Positive kernels for the spin-1 chain with XX couplings 1/r³, a transverse field and single-ion anisotropy

Each site n ∈ ℤ has a spin Sₙ of length 1 (ħ = 1), and

H = Σₙ Σᵣ J(r) (SˣₙSˣₙ₊ᵣ + SʸₙSʸₙ₊ᵣ) + Σₙ [−1.5 Sᶻₙ + 0.5 (Sᶻₙ)²],

with J(r) = 1/r³ for every r ≥ 1. Bound the ground-state energy per site, e, with no cut-off on the range.

Bounds are rounded outwards (lower ones down, upper ones up), and each term of a lower bound is rounded down. Gaps and percentages come from the printed numbers.

For a block of ℓ adjacent spins with total spin T, let Q(ℓ) = (Tˣ)² + (Tʸ)² ≥ 0. Summed over positions, it holds each pair at distance r < ℓ with weight 2(ℓ − r), and each [(Sˣₙ)² + (Sʸₙ)²] with weight ℓ. Since J = 1, 1/8, 1/27, 1/64, 1/125, 1/216, … is convex, the numbers a(ℓ) = [J(ℓ − 1) − 2J(ℓ) + J(ℓ + 1)]/2 are positive: a(4) ≈ 0.00689, a(5) ≈ 0.00213, a(6) ≈ 0.000828, a(7) ≈ 0.000376, …. Per site, the sum of a(ℓ)Q(ℓ) over ℓ ≥ 4 is ½G(0) [(Sˣₙ)² + (Sʸₙ)²] + Σᵣ G(r) [SˣₙSˣₙ₊ᵣ + SʸₙSʸₙ₊ᵣ], where G equals J for r ≥ 3 and continues inwards along a straight line, G(2) = 101/1728, G(1) = 23/288 and G(0) = 175/1728. G is called a positive kernel because this operator is nonnegative.

Taking that operator out of H leaves J − G = 265/288 at r = 1 and 115/1728 at r = 2, the short-range terms, and the self-energy −(175/3456) [(Sˣₙ)² + (Sʸₙ)²]. This is the sum of the translates of

K = (265/576) (Sˣ₁Sˣ₂ + Sʸ₁Sʸ₂ + Sˣ₂Sˣ₃ + Sʸ₂Sʸ₃) + (115/1728) (Sˣ₁Sˣ₃ + Sʸ₁Sʸ₃) − (1/2) (Sᶻ₁ + Sᶻ₂ + Sᶻ₃) + (1/6) [(Sᶻ₁)² + (Sᶻ₂)² + (Sᶻ₃)²] − (175/10368) [(Sˣ₁)² + (Sʸ₁)² + (Sˣ₂)² + (Sʸ₂)² + (Sˣ₃)² + (Sʸ₃)²],

and so at least K's lowest level per site. The lowest sectors of K begin at −0.935 for total Sᶻ = 0 (7 states), −1.296 for 1 (6), −1.3524 for 2 (3) and −3631/3456 ≈ −1.051 for 3 (1). So e ≥ −1.3524.

A matrix-product state of bond dimension 24, with blocks of over 49 spins bounded piecewise by Cauchy–Schwarz, gives e ≤ −1.217. It has ⟨Q(4)⟩ = 2.54, ⟨Q(5)⟩ = 3.58, ⟨Q(6)⟩ = 3.74, ⟨Q(7)⟩ = 4.72 and ⟨Q(12)⟩ = 7.26. Its Σ a(ℓ)⟨Q(ℓ)⟩ over 4 ≤ ℓ ≤ 49 is 0.033, which is 24% of the gap from −1.217 down to −1.3524.

Using only blocks with ℓ ≥ 6 gives G(0), …, G(4) ≈ 0.0249, 0.0215, 0.0181, 0.0147, 0.01137, so J − G ≈ 0.9785, 0.1069, 0.0223, 0.0043. Sharing each remaining term unevenly among its copies on five spins gives

K = 0.1 (Sˣ₁Sˣ₂ + Sʸ₁Sʸ₂) + 0.38925 (Sˣ₂Sˣ₃ + Sʸ₂Sʸ₃) + 0.38925 (Sˣ₃Sˣ₄ + Sʸ₃Sʸ₄) + 0.1 (Sˣ₄Sˣ₅ + Sʸ₄Sʸ₅) + 0.1069 (Sˣ₂Sˣ₄ + Sʸ₂Sʸ₄) + 0.01115 (Sˣ₁Sˣ₄ + Sʸ₁Sʸ₄) + 0.01115 (Sˣ₂Sˣ₅ + Sʸ₂Sʸ₅) + 0.0043 (Sˣ₁Sˣ₅ + Sʸ₁Sʸ₅) − 0.05 Sᶻ₁ − 0.3 Sᶻ₂ − 0.8 Sᶻ₃ − 0.3 Sᶻ₄ − 0.05 Sᶻ₅ + 0.05 (Sᶻ₁)² + 0.1 (Sᶻ₂)² + 0.2 (Sᶻ₃)² + 0.1 (Sᶻ₄)² + 0.05 (Sᶻ₅)² + 0.05 [(Sˣ₁)² + (Sʸ₁)²] − 0.1124 [(Sˣ₃)² + (Sʸ₃)²] + 0.05 [(Sˣ₅)² + (Sʸ₅)²].

The lowest sectors of K begin at −1.202 for total Sᶻ = 1, −1.244 for 2, −1.2508 for 3 and −1.203 for 4. So e ≥ −1.2508 − 0.0003 (rounding of the couplings) = −1.2511.

Below, couplings that fit in a cluster are bounded by minimizing over density matrices with equal left and right marginals. The longer ones are each set to their least value, about −1.414 J(r), or absorbed in a kernel that equals J at those distances. It is the straight line, or an optimized one that may hold any squares of weighted sums of 25 adjacent spins. A gap is the distance to −1.217 as a fraction of that bound's depth below the infinite-temperature energy of 1/3.

spins | ΣJ beyond the cluster | bond by bond | gap | straight line | gap | optimized | gap | its time
3 | 0.077 | −1.361 | 9.3% | −1.304 | 5.6% | −1.292 | 4.8% | 0.1 s
4 | 0.040 | −1.322 | 6.8% | −1.270 | 3.4% | −1.265 | 3.1% | 0.1 s
5 | 0.024 | −1.271 | 3.5% | −1.249 | 2.1% | −1.245 | 1.8% | 0.6 s

Altogether −1.245 ≤ e ≤ −1.217. The lower bound comes from the table's optimized entry for five spins, by a separate certificate that is not printed. On five spins the optimized kernel leaves a gap of 0.028, 1.9 times smaller than the 0.054 from bounding far bonds one by one. The kernels there, and the uncertified means of SˣₙSˣₙ₊ᵣ + SʸₙSʸₙ₊ᵣ, are:

r | J | straight-line G | optimized G | mean with the optimized G | in the trial state
0 | – | 0.0249 | 0.0144 | – | –
1 | 1.0 | 0.0215 | 0.0086 | −0.713 | −0.738
2 | 0.13 | 0.0181 | 0.0060 | 0.628 | 0.604
3 | 0.037 | 0.0147 | 0.0051 | −0.628 | −0.525
4 | 0.016 | 0.0114 | 0.0056 | 0.713 | 0.476